Two spinless fermions on a ring with a sideways force

Two spinless fermions (ħ = m = 1) move in the continuum on a ring of circumference 6, with −3 ≤ x ≤ 3, in the potential v(x) = −2 cos(πx/3). They have the Gaussian repulsion w(r) = 2 exp(−4r²) along the chord r = (6/π)|sin(πΔx/6)|. E is the lowest level without flux. What does a flux Φ of half a quantum do?

Bounds, including those on one-particle levels, are rounded outwards (lower ones down, upper ones up). Gaps come from the printed numbers.

The lowest one-particle levels are:
Φ | orbital | free wavenumber | energy to first order in v | certified at least
0 | 1 | 0 | 0 + 0 | −1.296
0 | 2, 3 | ±(1/3)π | 0.548 + 0 ± 0 | 0.035, 1.112
0 | 4, 5 | ±(2/3)π | 2.193 + 0 ± 0 | 2.340, 2.557
½ | 1, 2 | ±(1/6)π | 0.137 + 0 ± 1.000 | −1.296, 0.025
½ | 3, 4 | ±(1/2)π | 1.234 + 0 ± 0 | 1.219, 1.865
Dropping w gives E ≥ −1.296 + 0.035 = −1.261.

A preliminary trial state gives E ≤ −1.15. Bazley's inequality w ≥ P[P(w + c)⁻¹P]⁻¹P − c holds for any projection P and shift c > 0. If P keeps the orbital products with energy under the cutoff −1.15 + c, all others stay at or above −1.15, and a finite matrix gives the bound. For the orbitals (1,2) alone, ⟨w⟩ ≈ 0.422 − 0.309 ≈ 0.113 would become 1/0.4790 − 2 ≈ 0.088 at c = 2. The cutoff 0.85 keeps (1,2) and (1,3), where 1/(w + 2) ≈ [[0.479, 0], [0, 0.485]]. From unrounded entries and orbital energies, H becomes [[−1.173, 0], [0, −0.121]], which gives −1.173. The final trial state's main configurations in the first eight orbitals have these uncertified weights.
orbitals | energy | in that matrix's lowest state | in the final trial state
(1,2) | −1.296 + 0.035 = −1.261 | 1.0000 | 0.9974
(2,3) | 0.035 + 1.112 = 1.147 | left out | 0.0011
(1,4) | −1.296 + 2.340 = 1.044 | left out | 0.0006
(2,5) | 0.035 + 2.557 = 2.592 | left out | 0.0002
all others | – | under 0.0005 | 0.0007

Rayleigh–Ritz gives upper bounds, and gaps are relative to w's effect, 0.102.
c | cutoff | states | lower | upper | gap | time
2 | 0.85 | 2 | −1.173 | −1.148 | 25% | 50 ms
3 | 1.85 | 5 | −1.168 | −1.152 | 16% | 50 ms
10 | 8.85 | 22 | −1.1596 | −1.1570 | 2.5% | 50 ms
30 | 28.85 | 79 | −1.158649 | −1.158566 | 0.081% | 70 ms
So −1.158649 ≤ E ≤ −1.158566. The trial state has ⟨w⟩ ≈ 0.0924 and largest natural occupations 0.999, 0.999, 0.001, 0.001.

The same method encloses the other state.
state | bound without w | main orbitals and weight | lower | upper | minus E
lowest level at Φ = ½ | −1.271 | (1,2), over 99% | −1.169468 | −1.169384 | [−0.010902, −0.010735]
The flux lowers the ground state by between 0.010735 and 0.010902.

Other repulsions give:
w | ground state at Φ = 0 | at Φ = ½ | shift
0.2 exp(−4r²) | [−1.24945, −1.24944] | [−1.25861, −1.25860] | [−0.00917, −0.00915]
0.5 exp(−4r²) | [−1.23317, −1.23316] | [−1.24261, −1.24260] | [−0.00945, −0.00943]
exp(−4r²) | [−1.20711, −1.20707] | [−1.21701, −1.21697] | [−0.00994, −0.00986]
3 exp(−4r²) | [−1.11460, −1.11444] | [−1.12632, −1.12616] | [−0.01188, −0.01156]